He₃⁴⁺ as an unsymmetric line: a lower bound from the local energy of a Jastrow function, built term by term from a shortlist

Two electrons move around these fixed nuclei, with positions (x, y, z) in bohr:
  1: charge 2 at (0, 0, 0.13)
  2: charge 2 at (0, 0, 1.13)
  3: charge 2 at (0, 0, −1.27)
E is the ground-state energy. In atomic units, without the constant repulsion between the nuclei, H = −∇²/2 + V, where ∇ acts on the coordinates of both electrons, u is the distance between them, and V is 1/u plus the sum over electrons and nuclei of −(charge)/(distance). Write Δ for ∇².
A variational calculation with many Gaussians gives −10.016, a little above E (computed). The task is to prove a lower bound without a basis set.

Terms that are alike share a coefficient, and are written as sums:
  Σ is over all the nuclei
  Σ_A is over nucleus 1
  Σ_B is over nucleus 2
  Σ_C is over nucleus 3
  Σ_K is over the pair (1, 2), 1.0 apart
  Σ_L is over the pair (1, 3), 1.4 apart
  Σ_T is over the triple (1, 2, 3)
Inside a sum, a, b and d are an electron's distances from the first, second and third nucleus. So |∇a| = 1 and Δa = 2/a, and c = ∇a·∇b is the cosine of the angle between the directions to the two nuclei. Also r² = x² + y² + z². A term for one electron stands for its sum over both.
Terms for both electrons depend on u and, inside a sum, on the electrons' distances a₁ and a₂ from the nucleus, on Hylleraas's coordinates s = a₁ + a₂ and t = a₁ − a₂, and on the scalar product h of their positions measured from it. In those terms p = a₁a₂, and c is instead h/p, the cosine of the angle between the electrons. Then
  |∇s|² = 2, |∇t|² = 2, |∇u|² = 2, |∇h|² = (s² + t²)/2, ∇s·∇t = 0, ∇s·∇u = s(1 − c)/u, ∇s·∇h = sc, ∇t·∇u = t(1 + c)/u, ∇t·∇h = −tc, ∇u·∇h = −u, Δs = 2s/p, Δt = −2t/p, Δu = 4/u, Δh = 0.

The local energy of φ = exp(−S) is
  W = Hφ/φ = V + ΔS/2 − |∇S|²/2.
For any state ψ, integration by parts gives ⟨ψ|H − W|ψ⟩ = ∫|∇ψ − ψ∇φ/φ|²/2 ≥ 0, so E ≥ inf W (Barta's inequality). Here S must be finite inside the region. It may have cusps, but no kink across a surface, which would add a delta function to W. W is concave in the coefficients of S, so optimizing them is a convex problem with one constraint for each configuration, and only a few constraints are active. Adding a multiple of f to S changes W at the rate Δf/2 − ∇S·∇f. It can raise the best bound by at most its coefficient times the sum of these rates, weighted by the active constraints' Lagrange multipliers. Limits are for ε → 0⁺. Where W diverges, the constraint is that its leading coefficient is not negative, and the rates are those of that coefficient. The rates use the printed coefficients. Multipliers and optimized values are only computed. The multipliers add up to 1, apart from those where W diverges, and negligible ones are left out. “Proved” means that W ≥ the bound was verified for all configurations by interval arithmetic on boxes, with 1/r as a coordinate far away, and with each pole bounded through its coefficient. In six dimensions that is costly, so only the last S is proved. To keep it affordable, the optimization holds the coefficient of each pole at a nucleus above 0.024, and that of 1/u above 0.15. The proved bound is rounded down, and the gaps and the final percentage come from the printed energies.

Start with S = α Σ_A(a) + β Σ_B(a) + γ Σ_C(a), a product of orbitals on all the nuclei. W's poles at the nuclei must not be negative, so α ≥ 2, β ≥ 2 and γ ≥ 2. But far away all the ∇a are parallel, so |∇S|² tends to at least 72, and the best bound is only −36. S needs each cusp only near its own nucleus.

The first new term comes from a scan of logarithms and reciprocals of sums over the nuclei, with constants sized from the charges and the variational calculation. Every candidate in turn is added, with all the coefficients roughly optimized, and one is picked by how much of the gap to the computed E it closes, with a penalty for its length. The other candidates shown are sampled afterwards, favouring those that gain, but leaving out any that beat it or nearly tie.

Round 1. About 80 candidates are tried for a term δf, including these:
  f = ln(Σ(exp(−2a))), for which, with m for the sum, ∇m = Σ((−2 exp(−2a))∇a), Δm = Σ((4 − 4/a) exp(−2a)) and Δf = Δm/m − |∇m|²/m².
  f = ln(Σ(1/(3 + a))), for which, with m for the sum, ∇m = Σ((−1/(3 + a)²)∇a), Δm = Σ(2/(3 + a)³ − 2/(a(3 + a)²)) and Δf = Δm/m − |∇m|²/m².
  f = ln(Σ(exp(−2.5a))), for which, with m for the sum, ∇m = Σ((−2.5 exp(−2.5a))∇a), Δm = Σ((6.25 − 5/a) exp(−2.5a)) and Δf = Δm/m − |∇m|²/m².
  f = ln(Σ(exp(−4a))), for which, with m for the sum, ∇m = Σ((−4 exp(−4a))∇a), Δm = Σ((16 − 8/a) exp(−4a)) and Δf = Δm/m − |∇m|²/m².
With all the coefficients optimized again:
  f | best δ | bound
  ln(Σ(exp(−2a))) | −1.0 | −10.8
  ln(Σ(1/(3 + a))) | −24 | −12.0
  ln(Σ(exp(−2.5a))) | −0.76 | −11.1
  ln(Σ(exp(−4a))) | −0.40 | −12.4
Keep ln(Σ(exp(−2a))), so that S = α Σ_A(a) + β Σ_B(a) + γ Σ_C(a) + δ ln(Σ(exp(−2a))).
Refined further, the optimum has δ ≈ −1.01, γ ≈ 0.168, β ≈ 0.271 and α ≈ 0.335, and before rounding gives inf W ≈ −10.77 (computed), which leaves a gap of 0.75 to the computed E.
At the optimum, the active constraints are:
  (1) electron 1 at (−0.44, 0, 0.5), 0.57 from nucleus 1; electron 2 at (0.69, 0, −0.15), 0.74 from nucleus 1; u ≈ 1.3: multiplier 0.8
  (2) electron 1 at (0, 0, 1.34), 0.21 from nucleus 2; electron 2 at (0, 0, −0.25), 0.38 from nucleus 1; u ≈ 1.6: multiplier 0.2
  (3) electron 1 at (ε, 0, 0.13), on nucleus 1; electron 2 at (1.5, 0, 3.8), 3.1 from nucleus 2; u ≈ 4.0: εW → α − 1.67δ − 2 (to three digits), multiplier 0.72

Later terms often gain nothing until others are there, so a larger search, which is not shown, first makes a shortlist. From about 230 simple terms, sized in the same way, it adds many to S, picking each to reduce the mean square of W's shortfall below a goal near the computed E. It then drops the least useful of them until eight are left, and repeats the adding and dropping twice more.
The later rounds go back to the S of round 1, and only decide in what order to add these terms, and when to stop. Each optimizes roughly with every unused one, then fully with the three that look best, and keeps the best of those. Their pairs are tried too, and the best pair is kept instead if it does clearly better and none of the three gains much alone. Only then are the pairs shown, without near-ties. A few other terms are drawn at random for comparison. They are never kept, and are left out if they nearly tie with the best of the three, or beat it.

Round 2. The shortlist has eight candidates for a term ηf, and these look best:
  f = Σ(u/(3 + s)), Δf = Σ(4/(u(3 + s)) − 2s(1 − c)/(u(3 + s)²) − 2su/(p(3 + s)²) + 4u/(3 + s)³).
  f = Σ(u²/(3 + s + u)²), Δf = Σ(12/(3 + s + u)² − 8s(1 − c)/(3 + s + u)³ − 24u/(3 + s + u)³ − 4su²/(p(3 + s + u)³) + 12su(1 − c)/(3 + s + u)⁴ + 24u²/(3 + s + u)⁴).
  f = Σ(u²/(0.5 + s)²), Δf = Σ(12/(0.5 + s)² − 8s(1 − c)/(0.5 + s)³ − 4su²/(p(0.5 + s)³) + 12u²/(0.5 + s)⁴).
Others, for comparison:
  f = Σ_K(ab/(a + b)), Δf = Σ_K(2a/(b(a + b)) + 2b/(a(a + b)) + 2c/(a + b) − 2a(2 + c)/(a + b)² − 2b(2 + c)/(a + b)² + 4ab(1 + c)/(a + b)³).
  f = ln(Σ_A(exp(−4a)) + 1.5 Σ_B(exp(−4a)) + Σ_C(exp(−4a))).
With all the coefficients optimized again:
  f | rates at (1), (2), (3) | weighted sum | best η | bound
  Σ(u/(3 + s)) | −1.4, −2.0, −0.082 | −1.6 | −0.19 | −10.55
  Σ(u²/(3 + s + u)²) | −0.33, −0.53, −0.024 | −0.39 | −0.71 | −10.57
  Σ(u²/(0.5 + s)²) | −2.5, −5.4, −0.35 | −3.3 | −0.088 | −10.58
  Σ_K(ab/(a + b)) | −0.82, 1.4, 1.0 | 0.34 | no gain (meaning under about 1% of what is left to gain)
  ln(Σ_A(exp(−4a)) + 1.5 Σ_B(exp(−4a)) + Σ_C(exp(−4a))) | 7.3, −9.8, −3.9 | 1.1 | 0.053 | −10.74
Keep Σ(u/(3 + s)), so that S = α Σ_A(a) + β Σ_B(a) + γ Σ_C(a) + δ ln(Σ(exp(−2a))) + η Σ(u/(3 + s)).
Refined further, the optimum has η ≈ −0.193, δ ≈ −1, γ ≈ 0.182, β ≈ 0.302 and α ≈ 0.351, and before rounding gives inf W ≈ −10.55 (computed), which leaves a gap of 0.53.
At the optimum, the active constraints are:
  (1) electron 1 at (0.31, 0.01, 0.63), 0.59 from nuclei 1 and 2; electron 2 at (0.49, 0, −0.38), 0.71 from nucleus 1; u ≈ 1.0: multiplier 0.51
  (2) electron 1 at (0.18, 0, 0.33), 0.27 from nucleus 1; electron 2 at (0.09, 0, 1.54), 0.42 from nucleus 2; u ≈ 1.2: multiplier 0.21
  (3) electron 1 at (0.03, 0, −1.66), 0.39 from nucleus 3; electron 2 at (0.33, 0, 0.48), 0.48 from nucleus 1; u ≈ 2.2: multiplier 0.2
  (4) electron 1 at (0, 0, −0.1), 0.23 from nucleus 1; electron 2 at (0, 0, −1.7), 0.43 from nucleus 3; u ≈ 1.6: multiplier 0.08

Round 3. The shortlist has seven candidates for a term ζf, and these look best:
  f = ln(2 Σ_A(exp(−1.5a)) + Σ_B(exp(−1.5a)) + Σ_C(exp(−1.5a))).
  f = Σ(t²/(1 + u)²), Δf = Σ(4/(1 + u)² − 4t²/(p(1 + u)²) − 8t²(2 + c)/(u(1 + u)³) + 12t²/(1 + u)⁴).
  f = Σ(u²/(3 + s + u)²).
Others, for comparison:
  f = Σ_K(1/(0.1 + ab)), Δf = Σ_K(−2a/(b(0.1 + ab)²) − 2b/(a(0.1 + ab)²) − 2c/(0.1 + ab)² + 2a²/(0.1 + ab)³ + 2b²/(0.1 + ab)³ + 4abc/(0.1 + ab)³).
  f = Σ(1/(0.5 + s)), Δf = Σ(4/(0.5 + s)³ − 2s/(p(0.5 + s)²)).
  f = Σ(h/(0.5 + s)), Δf = Σ(−2hs/(p(0.5 + s)²) − 2sc/(0.5 + s)² + 4h/(0.5 + s)³).
With all the coefficients optimized again:
  f | rates at (1), (2), (3), (4) | weighted sum | best ζ | bound
  ln(2 Σ_A(exp(−1.5a)) + Σ_B(exp(−1.5a)) + Σ_C(exp(−1.5a))) | −0.00011, −0.96, 0.43, −1.4 | −0.23 | −0.59 | −10.48
  Σ(t²/(1 + u)²) | −1.2, −2.0, −0.38, −2.1 | −1.3 | −0.066 | −10.50
  Σ(u²/(3 + s + u)²) | 0.17, −0.015, −0.32, 0.081 | 0.026 | 1.4 | −10.52
  Σ_K(1/(0.1 + ab)) | 3.7, 9.9, 3.0, 15 | 5.8 | no gain
  Σ(1/(0.5 + s)) | 0.17, 0.21, 0.56, −0.043 | 0.24 | no gain
  Σ(h/(0.5 + s)) | −1.3, −0.93, 2.4, −1.9 | −0.53 | −0.074 | −10.52
Keep ln(2 Σ_A(exp(−1.5a)) + Σ_B(exp(−1.5a)) + Σ_C(exp(−1.5a))), so that S = α Σ_A(a) + β Σ_B(a) + γ Σ_C(a) + δ ln(Σ(exp(−2a))) + η Σ(u/(3 + s)) + ζ ln(2 Σ_A(exp(−1.5a)) + Σ_B(exp(−1.5a)) + Σ_C(exp(−1.5a))).
Refined further, the optimum has ζ ≈ −0.598, η ≈ −0.164, δ ≈ −0.662, γ ≈ 0.166, β ≈ 0.285 and α ≈ 0.152, and before rounding gives inf W ≈ −10.48 (computed), which leaves a gap of 0.46.
At the optimum, the active constraints are:
  (1) electron 1 at (0.41, 0.02, 0.89), 0.48 from nucleus 2; electron 2 at (0.41, 0, −0.28), 0.58 from nucleus 1; u ≈ 1.2: multiplier 0.64
  (2) electron 1 at (0.31, 0, 0.19), 0.32 from nucleus 1; electron 2 at (0.26, 0, 1.44), 0.40 from nucleus 2; u ≈ 1.3: multiplier 0.36
  (3) electron 1 at (ε, 0, 0.13), on nucleus 1; electron 2 at (1/ε, 0, −0.1/ε), far away: εW → α − 1.67δ − 1.28ζ − 2 (to three digits), multiplier 0.34

Round 4. The shortlist has six candidates for a term κf, and those that look best include these:
  f = Σ(u²/(0.5 + s)²).
  f = Σ(u²/(3 + s + u)²).
Others, for comparison:
  f = Σ(ln(3 + s + u)), Δf = Σ(4/(u(3 + s + u)) + 2s/(p(3 + s + u)) − 4/(3 + s + u)² − 2s(1 − c)/(u(3 + s + u)²)).
  f = Σ_B(u/(1 + s)), Δf = Σ_B(4/(u(1 + s)) − 2s(1 − c)/(u(1 + s)²) − 2su/(p(1 + s)²) + 4u/(1 + s)³).
  f = Σ_A(t²/((1 + s)²(1 + u))), Δf = Σ_A(4/((1 + s)²(1 + u)) − 4t²/(p(1 + s)²(1 + u)) − 4t²(2 + c)/(u(1 + s)²(1 + u)²) + 4t²/((1 + s)²(1 + u)³) − 4st²/(p(1 + s)³(1 + u)) + 4st²(1 − c)/(u(1 + s)³(1 + u)²) + 12t²/((1 + s)⁴(1 + u))).
One more from the shortlist is left out, because its weighted sum of rates is unreliable.
With all the coefficients optimized again:
  f | rates at (1), (2), (3) | weighted sum | best κ | bound
  Σ(u²/(0.5 + s)²) | 1.2, −0.038, 0 | 0.75 | 0.16 | −10.419
  Σ(u²/(3 + s + u)²) | 0.099, −0.050, 0 | 0.045 | 1.7 | −10.422
  Σ(ln(3 + s + u)) | 0.13, −0.78, 0 | −0.20 | −0.33 | −10.453
  Σ_B(u/(1 + s)) | 0.22, −0.41, 0 | −0.0068 | no gain
  Σ_A(t²/((1 + s)²(1 + u))) | 0.17, −0.16, 0 | 0.051 | no gain
Keep Σ(u²/(0.5 + s)²), so that S = α Σ_A(a) + β Σ_B(a) + γ Σ_C(a) + δ ln(Σ(exp(−2a))) + η Σ(u/(3 + s)) + ζ ln(2 Σ_A(exp(−1.5a)) + Σ_B(exp(−1.5a)) + Σ_C(exp(−1.5a))) + κ Σ(u²/(0.5 + s)²).
Refined further, the optimum has κ ≈ 0.164, ζ ≈ −0.931, η ≈ −0.536, δ ≈ −0.503, γ ≈ 0.151, β ≈ 0.263 and α ≈ 0.0589, and before rounding gives inf W ≈ −10.42 (computed), which leaves a gap of 0.40.
At the optimum, the active constraints are:
  (1) electron 1 at (0.4, 0, 0.9), 0.46 from nucleus 2; electron 2 at (0.7, 0, −0.3), 0.82 from nucleus 1; u ≈ 1.2: multiplier 0.6
  (2) electron 1 at (−0.4, 0, 0.8), 0.52 from nucleus 2; electron 2 at (0.4, 0, −0.3), 0.59 from nucleus 1; u ≈ 1.4: multiplier 0.2
  (3) electron 1 at (0.5, 0, 0.2), 0.50 from nucleus 1; electron 2 at (1.7, 0, 0.1), 1.7 from nucleus 1; u ≈ 1.2: multiplier 0.11
  (4) electron 1 at (−0.1, 0, 1.33), 0.22 from nucleus 2; electron 2 at (0.4, 0, −0.08), 0.45 from nucleus 1; u ≈ 1.5: multiplier 0.09
  (5) electron 1 at (ε, 0, 0.13), on nucleus 1; electron 2 at (0.4, 0, 0.8), 0.52 from nucleus 2; u ≈ 0.78: εW → α − 1.67δ − 0.0546η − 1.28ζ − 0.58κ − 2 (to three digits), multiplier 0.81
  (6) electron 1 at (ε, 0, 1.13), on nucleus 2; electron 2 at (0.1, 0, 0.4), 0.29 from nucleus 1; u ≈ 0.74: εW → β − 1.75δ − 0.0528η − 1.02ζ − 0.574κ − 2 (to three digits), multiplier 0.21

Round 5. The shortlist has five candidates for a term νf, and these look best:
  f = Σ(t²/(1 + u)²).
  f = ln(Σ_A(exp(−2a)) + 0.5 Σ_B(exp(−2a)) + Σ_C(exp(−2a))).
  f = Σ(t²/(3 + s)³), Δf = Σ(4/(3 + s)³ − 4t²/(p(3 + s)³) − 6st²/(p(3 + s)⁴) + 24t²/(3 + s)⁵).
Another, for comparison:
  f = z/(1 + r²)², Δf = 24r²z/(1 + r²)⁴ − 20z/(1 + r²)³.
With all the coefficients optimized again:
  f | rates at (1), (2), (3), (4), (5), (6) | weighted sum | best ν | bound
  Σ(t²/(1 + u)²) | −0.55, 0.15, −2.1, −0.54, −0.49, −0.49 | −1.1 | −0.11 | −10.352
  ln(Σ_A(exp(−2a)) + 0.5 Σ_B(exp(−2a)) + Σ_C(exp(−2a))) | 2.3, 0.82, 5.0, −1.6, −1.8, −1.6 | 0.16 | 0.57 | −10.351
  Σ(t²/(3 + s)³) | 0.023, 0.017, 0.011, −0.051, −0.038, −0.037 | −0.025 | −0.87 | −10.410
  z/(1 + r²)² | 0.11, 1.0, −0.16, 1.2, 0, 0 | 0.36 | 0.054 | −10.407
Keep ln(Σ_A(exp(−2a)) + 0.5 Σ_B(exp(−2a)) + Σ_C(exp(−2a))), so that S = α Σ_A(a) + β Σ_B(a) + γ Σ_C(a) + δ ln(Σ(exp(−2a))) + η Σ(u/(3 + s)) + ζ ln(2 Σ_A(exp(−1.5a)) + Σ_B(exp(−1.5a)) + Σ_C(exp(−1.5a))) + κ Σ(u²/(0.5 + s)²) + ν ln(Σ_A(exp(−2a)) + 0.5 Σ_B(exp(−2a)) + Σ_C(exp(−2a))).
Refined further, the optimum has ν ≈ 0.57, κ ≈ 0.144, ζ ≈ −1.69, η ≈ −0.496, δ ≈ −0.608, γ ≈ 0.0946, β ≈ 0.183 and α ≈ −0.0873, and before rounding gives inf W ≈ −10.35 (computed), which leaves a gap of 0.33.
At the optimum, the active constraints with the largest multipliers, apart from those where W diverges, are:
  (1) electron 1 at (0.36, 0, 0.16), 0.36 from nucleus 1; electron 2 at (1.45, 0, −0.16), 1.5 from nucleus 1; u ≈ 1.1: multiplier 0.38
  (2) electron 1 at (−0.29, 0, 1.12), 0.29 from nucleus 2; electron 2 at (0.36, 0, −0.04), 0.40 from nucleus 1; u ≈ 1.3: multiplier 0.24
  (3) electron 1 at (0.35, 0, 0.51), 0.52 from nucleus 1; electron 2 at (0.54, 0, −0.93), 0.64 from nucleus 3; u ≈ 1.5: multiplier 0.12
  (4) electron 1 at (0.3, 0, 1), 0.33 from nucleus 2; electron 2 at (0.5, 0, −0.2), 0.60 from nucleus 1; u ≈ 1.2: multiplier 0.1

Round 6. The shortlist has four candidates for a term τf, and these look best:
  f = Σ(u²/(3 + s + u)²).
  f = Σ_T(1/(a + b + d)).
  f = Σ(t²/(1 + u)²).
Others, for comparison:
  f = Σ_L(a/(a + b)), Δf = Σ_L(2/(a(a + b)) − 2(2 + c)/(a + b)² − 2a/(b(a + b)²) + 4a(1 + c)/(a + b)³).
  f = Σ_K(ab/(0.2 + a + b)), Δf = Σ_K(2a/(b(0.2 + a + b)) + 2b/(a(0.2 + a + b)) + 2c/(0.2 + a + b) − 2a(2 + c)/(0.2 + a + b)² − 2b(2 + c)/(0.2 + a + b)² + 4ab(1 + c)/(0.2 + a + b)³).
  f = Σ_A(t²/(0.5 + s)³), Δf = Σ_A(4/(0.5 + s)³ − 4t²/(p(0.5 + s)³) − 6st²/(p(0.5 + s)⁴) + 24t²/(0.5 + s)⁵).
With all the coefficients optimized again:
  f | best τ | bound
  Σ(u²/(3 + s + u)²) | 0.69 | −10.33
  Σ_T(1/(a + b + d)) | no gain
  Σ(t²/(1 + u)²) | −0.097 | −10.31
  Σ_L(a/(a + b)) | no gain
  Σ_K(ab/(0.2 + a + b)) | no gain
  Σ_A(t²/(0.5 + s)³) | no gain
Keep Σ(t²/(1 + u)²), so that S = α Σ_A(a) + β Σ_B(a) + γ Σ_C(a) + δ ln(Σ(exp(−2a))) + η Σ(u/(3 + s)) + ζ ln(2 Σ_A(exp(−1.5a)) + Σ_B(exp(−1.5a)) + Σ_C(exp(−1.5a))) + κ Σ(u²/(0.5 + s)²) + ν ln(Σ_A(exp(−2a)) + 0.5 Σ_B(exp(−2a)) + Σ_C(exp(−2a))) + τ Σ(t²/(1 + u)²).
Refined further, the optimum has τ ≈ −0.0998, ν ≈ 0.507, κ ≈ 0.134, ζ ≈ −1.45, η ≈ −0.546, δ ≈ −0.641, γ ≈ 0.119, β ≈ 0.249 and α ≈ 0.000279, and before rounding gives inf W ≈ −10.307 (computed), which leaves a gap of 0.29.
At the optimum, the active constraints are:
  (1) electron 1 at (−0.32, 0, 1.22), 0.33 from nucleus 2; electron 2 at (0.36, 0, 0.18), 0.36 from nucleus 1; u ≈ 1.2: multiplier 0.33
  (2) electron 1 at (0.46, 0, 0.98), 0.48 from nucleus 2; electron 2 at (0.49, 0, 0.17), 0.49 from nucleus 1; u ≈ 0.81: multiplier 0.31
  (3) electron 1 at (0.44, 0.01, 0.08), 0.44 from nucleus 1; electron 2 at (−0.51, 0, 0.47), 0.61 from nucleus 1; u ≈ 1.0: multiplier 0.19
  (4) electron 1 at (0.4, 0, 0), 0.42 from nucleus 1; electron 2 at (0.6, 0, −1), 0.66 from nucleus 3; u ≈ 1.0: multiplier 0.11
  (5) electron 1 at (0.1, 0, −0.1), 0.25 from nucleus 1; electron 2 at (−0.1, 0, −1.6), 0.34 from nucleus 3; u ≈ 1.5: multiplier 0.06
  (6) electron 1 at (ε, 0, 0.13), on nucleus 1; electron 2 at (0.2, 0, −0.4), 0.57 from nucleus 1; u ≈ 0.57: εW → α − 1.67δ − 0.0445η − 1.28ζ − 0.529κ − 1.77ν − 0.462τ − 2 (to three digits), multiplier 0.17

Round 7. The shortlist has three candidates for a term ξf:
  f = Σ(t²/(3 + s)³).
  f = Σ_T(1/(a + b + d)).
  f = Σ(u²/(3 + s + u)²).
Another, for comparison:
  f = ln(0.1 + r²), Δf = 6/(0.1 + r²) − 4r²/(0.1 + r²)².
With all the coefficients optimized again:
  f | rates at (1), (2), (3), (4), (5), (6) | weighted sum | best ξ | bound
  Σ(t²/(3 + s)³) | 0.017, 0.051, 0.050, 0.059, 0.0077, −0.031 | 0.033 | 1.3 | −10.273
  Σ_T(1/(a + b + d)) | 0.16, 0.26, 0.14, 0.19, −0.14, −0.17 | 0.14 | 0.71 | −10.251
  Σ(u²/(3 + s + u)²) | −0.25, 0.35, −0.24, 0.41, 0.089, −0.0091 | 0.029 | 0.60 | −10.294
  ln(0.1 + r²) | −0.89, −2.7, −1.2, −1.1, 15, 0 | −0.58 | no gain
Keep Σ_T(1/(a + b + d)), so that S = α Σ_A(a) + β Σ_B(a) + γ Σ_C(a) + δ ln(Σ(exp(−2a))) + η Σ(u/(3 + s)) + ζ ln(2 Σ_A(exp(−1.5a)) + Σ_B(exp(−1.5a)) + Σ_C(exp(−1.5a))) + κ Σ(u²/(0.5 + s)²) + ν ln(Σ_A(exp(−2a)) + 0.5 Σ_B(exp(−2a)) + Σ_C(exp(−2a))) + τ Σ(t²/(1 + u)²) + ξ Σ_T(1/(a + b + d)).
Refined further, the optimum has ξ ≈ 0.699, τ ≈ −0.125, ν ≈ 0.535, κ ≈ 0.162, ζ ≈ −1.59, η ≈ −0.602, δ ≈ −0.628, γ ≈ 0.125, β ≈ 0.22 and α ≈ 0.0332, and before rounding gives inf W ≈ −10.251 (computed), which leaves a gap of 0.24.
At the optimum, the active constraints are:
  (1) electron 1 at (0.28, 0, 0.32), 0.34 from nucleus 1; electron 2 at (−0.37, 0, 1.15), 0.37 from nucleus 2; u ≈ 1.1: multiplier 0.5392
  (2) electron 1 at (0.07, 0, −0.16), 0.30 from nucleus 1; electron 2 at (−0.31, 0, −1.9), 0.70 from nucleus 3; u ≈ 1.8: multiplier 0.18
  (3) electron 1 at (0.8, 0, 0.3), 0.82 from nucleus 1; electron 2 at (1.1, 0, −0.9), 1.2 from nucleus 3; u ≈ 1.2: multiplier 0.11
  (4) electron 1 at (0.1, 0, −0.2), 0.34 from nucleus 1; electron 2 at (0.4, 0, −0.9), 0.54 from nucleus 3; u ≈ 0.76: multiplier 0.09
  (5) electron 1 at (0.46, 0, −0.14), 0.53 from nucleus 1; electron 2 at (−0.35, 0, 0.61), 0.59 from nucleus 1; u ≈ 1.1: multiplier 0.08
  (6) electron 1 at (0, 0, 0.4), 0.27 from nucleus 1; electron 2 at (0, 0, 0.8), 0.33 from nucleus 2; u ≈ 0.40: multiplier 0.0008

Round 8. The shortlist has two candidates for a term θf:
  f = Σ(u²/(3 + s + u)²).
  f = Σ(t²/(3 + s)³).
Others, for comparison:
  f = ln(Σ_A(exp(−4a)) + Σ_B(exp(−4a)) + 0.7 Σ_C(exp(−4a))).
  f = Σ_B(ln(3 + s)), Δf = Σ_B(2s/(p(3 + s)) − 2/(3 + s)²).
With all the coefficients optimized again:
  f | rates at (1), (2), (3), (4), (5), (6) | weighted sum | best θ | bound
  Σ(u²/(3 + s + u)²) | −0.079, 0.091, 0.25, 0.57, −0.18, 0.78 | 0.039 | 0.51 | −10.241
  Σ(t²/(3 + s)³) | 0.034, 0.017, 0.045, 0.074, 0.032, 0.066 | 0.036 | 1.4 | −10.218
  ln(Σ_A(exp(−4a)) + Σ_B(exp(−4a)) + 0.7 Σ_C(exp(−4a))) | −4.3, 1.3, 12, −2.1, 3.2, −9.4 | −0.71 | −0.013 | −10.245
  Σ_B(ln(3 + s)) | 0.39, −0.52, −0.36, −0.23, 0.017, 1.2 | 0.059 | 0.13 | −10.246
Keep Σ(t²/(3 + s)³), so that S = α Σ_A(a) + β Σ_B(a) + γ Σ_C(a) + δ ln(Σ(exp(−2a))) + η Σ(u/(3 + s)) + ζ ln(2 Σ_A(exp(−1.5a)) + Σ_B(exp(−1.5a)) + Σ_C(exp(−1.5a))) + κ Σ(u²/(0.5 + s)²) + ν ln(Σ_A(exp(−2a)) + 0.5 Σ_B(exp(−2a)) + Σ_C(exp(−2a))) + τ Σ(t²/(1 + u)²) + ξ Σ_T(1/(a + b + d)) + θ Σ(t²/(3 + s)³).
Refined further, the optimum has θ ≈ 1.34, ξ ≈ 0.587, τ ≈ −0.15, ν ≈ 0.541, κ ≈ 0.123, ζ ≈ −1.61, η ≈ −0.545, δ ≈ −0.617, γ ≈ 0.117, β ≈ 0.222 and α ≈ 0.0193, and before rounding gives inf W ≈ −10.218 (computed), which leaves a gap of 0.20.
The search went on, but no later round gained much, so the rest of the shortlist is left unused.

With the coefficients rounded one at a time, optimizing the rest again, and with room left for the interval arithmetic,
  S = 0.01 Σ_A(a) + 0.226 Σ_B(a) + 0.116 Σ_C(a) − 0.585 ln(Σ(exp(−2a))) − 0.56 Σ(u/(3 + s)) − 1.6 ln(2 Σ_A(exp(−1.5a)) + Σ_B(exp(−1.5a)) + Σ_C(exp(−1.5a))) + 0.13 Σ(u²/(0.5 + s)²) + 0.5 ln(Σ_A(exp(−2a)) + 0.5 Σ_B(exp(−2a)) + Σ_C(exp(−2a))) − 0.15 Σ(t²/(1 + u)²) + 0.6 Σ_T(1/(a + b + d)) + 1.3 Σ(t²/(3 + s)³)
is proved to give E ≥ −10.24. Without the electrons' repulsion the energy would be −11.176 (computed), so the bound recovers about 81% of what the repulsion adds.